The hyperfine ground state of a trapped electron with 94 nuclei

A spin 1/2, S₁, has H = Σ A S₁·I (model values, MHz) with 6 × ³⁵Cl (I = 3/2, A = 40), 6 × ¹⁹F (I = 1/2, A = 30), 6 × ¹⁹F (I = 1/2, A = 15), 8 × ³⁵Cl (I = 3/2, A = 8), 8 × ³⁹K (I = 3/2, A = 6), 12 × ¹⁹F (I = 1/2, A = 4), 24 × ²³Na (I = 3/2, A = 2) and 24 × ¹⁹F (I = 1/2, A = 1). Bound the lowest energy E₀.

Bounds are rounded outwards (lower ones down, upper ones up), term by term in the sums for δ. Errors come from the printed bounds.

E₀ is at least the sum of the minima of H's parts, and for spins a ≤ b a dot product lies between −a(b+1) and ab. Nucleus by nucleus, E₀ ≥ −6×40×(1/2)×(3/2 + 1) − 6×30×(1/2)×(1/2 + 1) − 6×15×(1/2)×(1/2 + 1) − 8×8×(1/2)×(3/2 + 1) − 8×6×(1/2)×(3/2 + 1) − 12×4×(1/2)×(1/2 + 1) − 24×2×(1/2)×(3/2 + 1) − 24×1×(1/2)×(1/2 + 1) = −756.5.

Call the groups' total spins S₂ to S₉. A star of bonds has no sign problem, so by Perron–Frobenius the ground state has each at its largest size, K = 6×3/2 = 9 for S₂, 6×1/2 = 3 for S₃, 6×1/2 = 3 for S₄, 8×3/2 = 12 for S₅, 8×3/2 = 12 for S₆, 12×1/2 = 6 for S₇, 24×3/2 = 36 for S₈ and 24×1/2 = 12 for S₉. Lieb–Mattis gives its total spin, S = |9 + 3 + 3 + 12 + 12 + 6 + 36 + 12 − 1/2| = 185/2. The collinear state gives E₀ ≤ −(1/2)×(40×9 + 30×3 + 15×3 + 8×12 + 6×12 + 4×6 + 2×36 + 1×12) = −385.5, and group by group E₀ ≥ −40×(1/2)×(9 + 1) − 30×(1/2)×(3 + 1) − 15×(1/2)×(3 + 1) − 8×(1/2)×(12 + 1) − 6×(1/2)×(12 + 1) − 4×(1/2)×(6 + 1) − 2×(1/2)×(36 + 1) − 1×(1/2)×(12 + 1) = −438.5.

Slice the couplings into nested layers, each with one coupling to a sum of spins S(…):
  10 S₁·S₂ ≥ −10×(1/2)×(9 + 1) = −50
  15 S₁·S(2,3) ≥ −15×(1/2)×(12 + 1) = −97.5
  7 S₁·S(2,3,4) ≥ −7×(1/2)×(15 + 1) = −56
  2 S₁·S(2,3,4,5) ≥ −2×(1/2)×(27 + 1) = −28
  2 S₁·S(2…6) ≥ −2×(1/2)×(39 + 1) = −40
  2 S₁·S(2…7) ≥ −2×(1/2)×(45 + 1) = −46
  S₁·S(2…8) ≥ −1×(1/2)×(81 + 1) = −41
  S₁·S(2…9) ≥ −1×(1/2)×(93 + 1) = −47
So E₀ ≥ −405.5.

For spin 1/2 and A > 0 the ground state has every group up and the central spin down, mixed with single flip-flops. Its energy is −ΣAK/2 − δ, where the secular equation reads δ = Σ A²K/(2ΣAK + 2δ − A). Here 2ΣAK = 1542 and A²K = 40²×9 = 14400, 30²×3 = 2700, 15²×3 = 675, 8²×12 = 768, 6²×12 = 432, 4²×6 = 96, 2²×36 = 144, 1²×12 = 12. The right side falls with δ, so upper and lower bounds alternate, starting from half the largest A:
  δ ≤ 20 gives δ ≥ 14400/1542 + 2700/1552 + 675/1567 + 768/1574 + 432/1576 + 96/1578 + 144/1580 + 12/1581 ≥ 9.33 + 1.73 + 0.43 + 0.48 + 0.27 + 0.06 + 0.09 + 0.007 = 12.397
  δ ≥ 12.397 gives δ ≤ 14400/1526.794 + 2700/1536.794 + 675/1551.794 + 768/1558.794 + 432/1560.794 + 96/1562.794 + 144/1564.794 + 12/1565.794 ≤ 9.44 + 1.76 + 0.44 + 0.5 + 0.28 + 0.07 + 0.1 + 0.008 = 12.598
  δ ≤ 12.598 gives δ ≥ 14400/1527.196 + 2700/1537.196 + 675/1552.196 + 768/1559.196 + 432/1561.196 + 96/1563.196 + 144/1565.196 + 12/1566.196 ≥ 9.429 + 1.756 + 0.434 + 0.492 + 0.276 + 0.061 + 0.092 + 0.007 = 12.547
  δ ≥ 12.547 gives δ ≤ 14400/1527.094 + 2700/1537.094 + 675/1552.094 + 768/1559.094 + 432/1561.094 + 96/1563.094 + 144/1565.094 + 12/1566.094 ≤ 9.43 + 1.757 + 0.435 + 0.493 + 0.277 + 0.062 + 0.093 + 0.008 = 12.555
So E₀ ≥ −(1542/4 + 12.555) = −398.055, and E₀ ≤ −398.047.

From above, couple spins of sizes a and b to c (a ⊗ b → c), step by step. In a coupled state Sᵢ acts as gᵢS(X) (projection theorem), with g = 1 at first. Joining X to Y adds the energy G times the product S(X)·S(Y), where G = Σ A gᵢgⱼ over the bonds between them:
  Align S(2,3,4,5) to 27: g = 1/9 for spin 3, 1/3 for spin 9 and 4/9 for spin 12.
  Align S(6,7,8,9) to 66: g = 1/11 for spin 6, 2/11 for spin 12 and 6/11 for spin 36.
  S₁ with S(2,3,4,5), 1/2 ⊗ 27 → 53/2: product (728.75 − 0.75 − 756)/2 = −14, G = 40×(1/3) + 30×(1/9) + 15×(1/9) + 8×(4/9) = 197/9, energy −2758/9; g scales by (0.75 − 14)/728.75 = −1/55 and 56/55.
  S(1…5) with S(6,7,8,9), 53/2 ⊗ 66 → 185/2: product (8648.75 − 728.75 − 4422)/2 = 1749, G = 6×(−1/55)×(2/11) + 4×(−1/55)×(1/11) + 2×(−1/55)×(6/11) + 1×(−1/55)×(2/11) = −6/121, energy −954/11.
So E₀ ≤ −2758/9 − 954/11 = −38924/99, with S = 185/2.

Diagonalizing 9 states certifies −398.0515 ≤ E₀ ≤ −398.0514 MHz. Measured from the upper end, and relative to the 12.5514 that it gains below the collinear state, the errors are 2856% for nuclei, 322% for groups, 59% for layers, 0.029% for δ's lower bound on E₀ and 39% for the coupled state. At total Sᶻ = 185/2, ⟨Sᶻ⟩ ≈ −0.484 for S₁, 8.988 for S₂, 2.998 for S₃, 2.999 for S₄, 11.999 for S₅, 12.000 for S₆, 6.000 for S₇, 36.000 for S₈ and 12.000 for S₉.